Gap of a frustration-free condensate with 6 modes

N bosons with annihilators a, b, c, d, e, f have the Hamiltonian H/N, where H = B₁†B₁ + B₂†B₂ + B₃†B₃ and
B₁ = 2ae − bd
B₂ = af − cd
B₃ = bf − 2ce
Bound the least nonzero level Δ as N → ∞.

H is a sum of positive terms hᵢⱼ, one for each pair of particles. On monomials in the creation operators it acts by differentiation, and is an integer matrix. It conserves n(b) + n(c) − n(d), n(b) + n(e) and n(c) + n(f). Two particles: H = [[4,−2], [−2,1]] on ae,bd; H = [[1,−1], [−1,1]] on af,cd; H = [[1,−2], [−2,4]] on bf,ce; and H = 0 on any other pair. So a pair term has norm 5.

Upper bounds. A condensate φ on which every B vanishes has zero energy. Move one boson to an eigenvector of the weighted sum of ∇B∇Bᵀ/|φ|². That state is an eigenstate of H/N up to an error of order 1/√N, so each nonzero eigenvalue x is at least Δ. A search for condensates with low x gave these examples. By amplitudes a:b:c:d:e:f,
1:0:0:0:0:0 has [[0,0,0,0,0,0], [0,0,0,0,0,0], [0,0,0,0,0,0], [0,0,0,0,0,0], [0,0,0,0,4,0], [0,0,0,0,0,1]], x⁴(x − 1)(x − 4) = 0, so Δ ≤ 1.
0:1:0:0:0:0 has [[0,0,0,0,0,0], [0,0,0,0,0,0], [0,0,0,0,0,0], [0,0,0,1,0,0], [0,0,0,0,0,0], [0,0,0,0,0,1]], x⁴(x − 1)² = 0, so Δ ≤ 1.
0:0:1:0:0:0 has [[0,0,0,0,0,0], [0,0,0,0,0,0], [0,0,0,0,0,0], [0,0,0,1,0,0], [0,0,0,0,4,0], [0,0,0,0,0,0]], x⁴(x − 1)(x − 4) = 0, so Δ ≤ 1.
0:0:0:1:0:0 has [[0,0,0,0,0,0], [0,1,0,0,0,0], [0,0,1,0,0,0], [0,0,0,0,0,0], [0,0,0,0,0,0], [0,0,0,0,0,0]], x⁴(x − 1)² = 0, so Δ ≤ 1.
0:0:0:0:0:1 has [[1,0,0,0,0,0], [0,1,0,0,0,0], [0,0,0,0,0,0], [0,0,0,0,0,0], [0,0,0,0,0,0], [0,0,0,0,0,0]], x⁴(x − 1)² = 0, so Δ ≤ 1.
0:0:0:1:0:1 has [[1,0,−1,0,0,0], [0,2,0,0,0,0], [−1,0,1,0,0,0], [0,0,0,0,0,0], [0,0,0,0,0,0], [0,0,0,0,0,0]]/2, x⁴(x − 1)² = 0, so Δ ≤ 1.

Lower bounds. H² sums products of pair terms that coincide (≥ 0), share one particle (T) or are disjoint (R ≥ 0). If T + tR ≥ κH for n particles and some fixed t, averaging over the n-subsets of N particles gives T + tR(n − 3)/(N − 3) ≥ κH(N − 2)/(n − 2). For large N the left side is at most H², so Δ ≥ κ/(n − 2). For n = 3, κ is the least generalized eigenvalue away from the zero mode. On the classes of connected states on which H acts, leaving out repeated spectra:
a²e,abd: H = [[8,−2], [−4,1]], T = [[32,−8], [−16,4]], κ = 4
a²f,acd: H = [[2,−1], [−2,1]], T = [[2,−1], [−2,1]], κ = 1
abf,ace,bcd: H = [[2,−2,−1], [−2,8,−2], [−1,−2,2]], T = [[2,−8,2], [−8,32,−8], [2,−8,2]], κ(κ − 4) = 0, κ = 0
aef,bdf,cde: H = [[5,−2,−1], [−2,2,−2], [−1,−2,5]], T = [[8,−2,−4], [−2,2,−2], [−4,−2,8]], (κ − 1)(κ − 2) = 0, κ = 1
That proves nothing.
For n = 4, t = 1, κ is the least generalized eigenvalue away from the zero mode. On the classes of connected states on which H acts, leaving out repeated spectra:
a³e,a²bd: H = [[12,−2], [−6,1]], T + R = [[96,−16], [−48,8]], κ = 8
a³f,a²cd: H = [[3,−1], [−3,1]], T + R = [[6,−2], [−6,2]], κ = 2
a²be,ab²d: H = [[8,−4], [−4,2]], T + R = [[40,−20], [−20,10]], κ = 5
a²bf,a²ce,abcd: H = [[3,−2,−1], [−2,12,−2], [−2,−4,2]], T + R = [[6,−16,1], [−16,96,−16], [2,−32,7]], (4κ − 5)(κ − 8) = 0, κ = 5/4
a²e²,abde,b²d²: H = [[16,−2,0], [−8,5,−8], [0,−2,4]], T + R = [[192,−32,16], [−128,32,−32], [16,−8,12]], κ² − 15κ + 32 = 0, κ = (15 − √97)/2
a²ef,abdf,acde,bcd²: H = [[10,−2,−1,0], [−4,3,−2,−2], [−2,−2,9,−4], [0,−1,−2,4]], T + R = [[66,−14,−13,8], [−28,11,−6,−2], [−26,−6,53,−28], [8,−1,−14,12]], (κ − 5)(17κ² − 150κ + 181) = 0, κ = (75 − 14√13)/17
a²f²,acdf,c²d²: H = [[4,−1,0], [−4,2,−4], [0,−1,4]], T + R = [[12,−4,4], [−16,8,−16], [4,−4,12]], (κ − 2)(κ − 4) = 0, κ = 2
ab²f,abce,b²cd: H = [[3,−2,−1], [−4,8,−4], [−1,−2,3]], T + R = [[6,−10,4], [−20,40,−20], [4,−10,6]], (2κ − 1)(κ − 5) = 0, κ = 1/2
abef,ace²,b²df,bcde: H = [[6,−4,−4,−1], [−2,16,0,−2], [−2,0,4,−2], [−1,−4,−4,6]], T + R = [[26,−64,−16,6], [−32,192,16,−32], [−8,16,12,−8], [6,−64,−16,26]], (7κ − 20)(κ² − 15κ + 32) = 0, κ = (15 − √97)/2
adef,bd²f,cd²e: H = [[5,−4,−2], [−2,3,−2], [−1,−2,6]], T + R = [[13,−8,−10], [−4,6,−4], [−5,−4,18]], (κ − 2)(7κ − 23) = 0, κ = 2
ae²f,bdef,cde²: H = [[9,−2,−1], [−4,2,−4], [−1,−2,9]], T + R = [[48,−10,−8], [−20,10,−20], [−8,−10,48]], (κ − 5)(5κ − 28) = 0, κ = 5
So Δ ≥ 1/4.

Lower bounds on Δ as n grows. Knabe's version uses only the n-particle gap ε and the pair term's norm, and the other columns are κ/(n − 2):
n | largest matrix | gap ε of H ≥ | Knabe (ε − 5)/(n − 2) | t = 0 | t = 1 | t = 100 | seconds
3 | 3 | 3 | none | none | none | none | 0.03
4 | 4 | 4 | none | 1/4 | 1/4 | 1/4 | 0.3
5 | 5 | 5 | none | 2/5 | 2/5 | 2/5 | 0.5
7 | 8 | 7 | 2/5 | 4/7 | 4/7 | 4/7 | 1
10 | 14 | 10 | 5/8 | 7/10 | 7/10 | 7/10 | 4

So 7/10 ≤ Δ ≤ 1, a width of 30% of the upper bound. A worst state (uncertified) at n = 10, t = 100 has mean composition 5:80:5:5:≈0:5%, against 0:100:0:0:0:0% for the nearest tied best condensate above.